A particle in a convex pentagon

The vertices are A(0, 0), B(4, 0), C(7, 1), D(7, 3) and E(0, 4). Bound the lowest eigenvalue λ of the continuum −∇² with hard walls.

Bounds are rounded outwards (lower ones down, upper ones up), and mean energies are rounded up. Gaps and errors come from the printed bounds.

Each side has a linear function d that vanishes on it, and a point's distance from it is d/|∇d|.

side | function | length | value at (3, 2) | length/distance
AB | d₁ = y | 4 | 2 | 2
BC | d₂ = 3y + 4 − x | √10 | 7 | 10/7
CD | d₃ = 7 − x | 2 | 4 | 1/2
DE | d₄ = 28 − x − 7y | 5√2 | 11 | 50/11
EA | d₅ = x | 4 | 3 | 4/3

The area is S = 23, the perimeter P = 20.233, and the last column adds up to Q = 9.80736. As 7d₁ + d₄ + d₅ = 28, the inradius is R ≤ 28/(7 + 5√2 + 1) ≤ 1.858. With j = 2.4048255… the first zero of J₀, the classical inequalities for convex regions give:

name | inequality | bound
Hersch | λ ≥ (π/2R)² | 0.7147
Makai | λ ≥ (πP/4S)² | 0.4773
Faber–Krahn | λ ≥ πj²/S | 0.7899
Pólya–Szegő | λ ≤ j²Q/2S | 1.233
Pólya | λ ≤ (πP/2S)² | 1.910

Next, |∇ψ|² = (1/18)(∂xψ − 3∂yψ)² + (8/9)(∂xψ)² + (1/18)(∂xψ + 3∂yψ)². The longest chords in these directions are (4/3)×(1, −3) (between E and (4/3, 0)), 7×(1, 0) (between D and (0, 3)) and (14/11)×(1, 3) (between A and (14/11, 42/11)). On a chord t×v, the squared derivative along v costs at least π²/t², so λ ≥ π²(1/32 + 8/441 + 121/3528) ≥ 0.8259.

Barta's bound is the infimum of −∇²φ/φ for a positive φ. With φ = d₁ d₃^0.8 d₄^0.9 d₅ that ratio is

0.16/d₃² + 4.5/d₄² + 12.6/(d₁d₄) − 1.44/(d₃d₄) + 1.6/(d₃d₅) + 1.8/(d₄d₅).

Exact Bernstein coefficients on 18 triangles show it to be at least 0.747. At (2.5, 1.7), where d = (1.7, 6.6, 4.5, 13.6, 2.5), it is 0.7488. This bound is below Faber–Krahn's.

Crouzeix–Raviart elements prove λ₂ ≥ 1.77, so Temple's bound is mean − variance/(1.77 − mean). The trial states are d₁d₂d₃d₄d₅ times a polynomial. The mean energy and variance below belong to the polynomial that is best for Temple, and Rayleigh's upper bound has its own.

degree | terms | mean | variance | Temple | Rayleigh | gap/Rayleigh | time
0 | 1 | 1.298 | 1.13 | no bound | 1.298 | – | 7 ms
1 | 3 | 1.114 | 0.3754 | 0.541 | 1.100 | 51% | 9 ms
2 | 6 | 1.135 | 0.30986 | 0.647 | 1.071 | 40% | 10 ms
4 | 15 | 1.252 | 0.215 | 0.836 | 1.055 | 21% | 20 ms
6 | 28 | 1.311 | 0.1757 | 0.928 | 1.051 | 12% | 30 ms
8 | 45 | 1.346 | 0.159 | 0.971 | 1.0485 | 7.4% | 50 ms

Lehmann–Goerisch with 561 quintic finite-element functions gives 1.046928 ≤ λ ≤ 1.046929. Measured from the latter, Temple's error at degree 8 is about 48 times Rayleigh's. At B, with 161.6°, ψ grows as r^1.11, but these polynomials as r².